Density-matrix conditions for an acyclic C₁₂H₁₄ non-Kekulé diradical in the Hubbard model

The molecule is C₁₂H₁₄, with the SMILES [CH2]C(=C)C=C(C=CC=C)C([CH2])=C. Its 12 carbons, numbered in that order, have one π orbital each, and the 11 bonds are 1–2–3, 4–5–6–7–8–9, 10–11, 2–4, 5–10 and 10–12. The Hamiltonian is H = −t Σ hᵢⱼ + U Σ nᵢ↑nᵢ↓, where hᵢⱼ = Σσ (c†ᵢσ cⱼσ + h.c.) hops along a bond. Here t = 1 and U = 3, so energies are in units of t.

We bound E₀, the lowest energy of this finite lattice model with 12 π electrons and any spin, by minimizing ⟨H⟩ under conditions that every two-electron density matrix obeys. The dual solutions are verified in interval arithmetic.

Bounds are rounded outwards (lower ones down, upper ones up, after a tiny safety margin that can shift even round values). Gaps, gains and their percentages come from the printed numbers.

The Hückel levels are ±2.173, ±1.683, ±1.557, ±0.938, ±0.374 and 0 (twice), so 12 free electrons leave an open shell, with two in the two orbitals at 0. The best determinant found, which breaks spin symmetry with |n↑ − n↓| up to 0.82, gives E₀ ≤ −6.404 and a Lanczos vector of spin 0 over 853,776 determinants gives E₀ ≤ −7.369, a correlation energy of 0.965.

Averaged over spin rotations and the four permutations of the atoms that preserve H, the one- and two-electron density matrices have 2967 distinct entries, which fix ⟨H⟩ and are tied by ⟨Σnᵢ⟩ = 12 and ⟨c†c(Σnᵢ − 12)⟩ = 0. Condition D asks for ⟨A†A⟩ ≥ 0 for every combination A of products cc, which gives blocks of 78 singlet and 66 triplet pairs. Alone, it lets all 66 electron pairs take the ground state of two electrons with the one-body terms divided by 11. That energy is at least −0.3574 for a singlet and −0.3507 for a triplet, so E₀ ≥ 66×(−0.3574) = −23.5884. This puts 9.93 electrons in one orbital.

Q does the same for c†c†, and G for c†c less a constant, with 144 charge and 144 spin operators. T1 and T2 ask for ⟨A†A + AA†⟩ ≥ 0 with A made of ccc or of c†cc, in which three-electron terms cancel. Here their terms lie on at most two atoms or on one of the 13 connected triples. Symmetry splits the blocks further.

conditions | largest block | seconds | E₀ ≥ | gap/correlation energy
DQ | 57 | 12 | −9.933 | 266%
DG | 102 | 27 | −7.766 | 41%
DQG | 102 | 32 | −7.699 | 34%
DQG + T1 | 112 | 38 | −7.577 | 22%
DQG + T2 terms within a bond | 102 | 36 | −7.699 | 34%
DQG + T2 terms on any two atoms | 286 | 53 | −7.563 | 20%
DQG + T1 + T2 | 346 | 79 | −7.496 | 13%

The optima found violate the missing conditions by these lowest eigenvalues, for A with a unit vector of coefficients over distinct products of spin orbitals.

optimum | Q (singlet, triplet) | G (charge, spin) | T1 (spin ½, 3/2) | T2 (spin ½, 3/2)
D | −4.6, −4.6 | −17, −50 | −3.7, −2.7 | −24, −23
DQ | imposed | −0.73, −0.65 | −0.10, −0.052 | −0.70, −0.60
DG | −0.060, −0.010 | imposed | −0.056, −0.026 | −0.080, −0.027
DQG | imposed | imposed | −0.013, −0.024 | −0.026, −0.028
DQG + T1 | imposed | imposed | imposed | −0.029, −0.018

A most violated T2 operator at the DQG optimum has 0%, 26% and 74% of its weight on one, two and three atoms. Of the 0.203 that T1 and T2 gain together, T1 alone brings 60% and T2 within bonds 0%. Taking one block out of DQG lowers its unrounded bound by 0.338 for G's spin block, 0.143 for G's charge block, 0.060 for D's singlets and 0.060 for Q's singlets, and by under 0.001 for D's triplets or Q's triplets. Some of the uncertified optimal moments compare with the symmetry-averaged trial state's as follows.

moment | DQ | DQG | all five | trial state
⟨n₁↑n₁↓⟩ | 0.042 | 0.068 | 0.071 | 0.075
⟨n₂↑n₂↓⟩ | 0.070 | 0.140 | 0.150 | 0.152
⟨n₄↑n₄↓⟩ | 0.060 | 0.108 | 0.120 | 0.127
⟨n₅↑n₅↓⟩ | 0.065 | 0.132 | 0.146 | 0.151
⟨n₆↑n₆↓⟩ | 0.063 | 0.119 | 0.127 | 0.131
⟨h₁₂⟩ | 1.155 | 1.054 | 1.055 | 1.076
⟨h₂₄⟩ | 0.702 | 0.852 | 0.848 | 0.791
⟨h₄₅⟩ | 1.360 | 1.140 | 1.187 | 1.242
⟨h₅₆⟩ | 0.803 | 0.906 | 0.879 | 0.816
⟨h₅,₁₀⟩ | 0.594 | 0.743 | 0.757 | 0.702
⟨S₁·S₂⟩ | −0.783 | −0.316 | −0.298 | −0.296
⟨S₂·S₄⟩ | −0.272 | −0.194 | −0.171 | −0.145
⟨S₄·S₅⟩ | −0.950 | −0.312 | −0.323 | −0.346
⟨S₅·S₆⟩ | −0.354 | −0.209 | −0.183 | −0.150
natural occupation 5 | 1.831 | 1.582 | 1.580 | 1.635
natural occupation 6 | 1.000 | 1.000 | 1.000 | 1.000
natural occupation 7 | 1.000 | 1.000 | 0.999 | 1.000
natural occupation 8 | 0.169 | 0.418 | 0.421 | 0.365

As U varies, the first three rungs give these lower bounds.

U | best determinant | trial spin | E₀ ≤ | DQ | DG | DQG | last gap/correlation energy
−4 | −29.096 | 0 | −30.162 | −264.001 | −30.733 | −30.603 | 41%
1 | −10.744 | 0 | −10.955 | −11.716 | −11.035 | −11.018 | 30%
2 | −8.282 | 0 | −8.944 | −10.691 | −9.184 | −9.136 | 29%
4 | −5.096 | 0 | −6.162 | −9.327 | −6.673 | −6.602 | 41%
8 | −2.699 | 0 | −3.541 | −7.670 | −4.160 | −4.110 | 68%
16 | −1.368 | 0 | −1.847 | −5.852 | −2.317 | −2.299 | 94%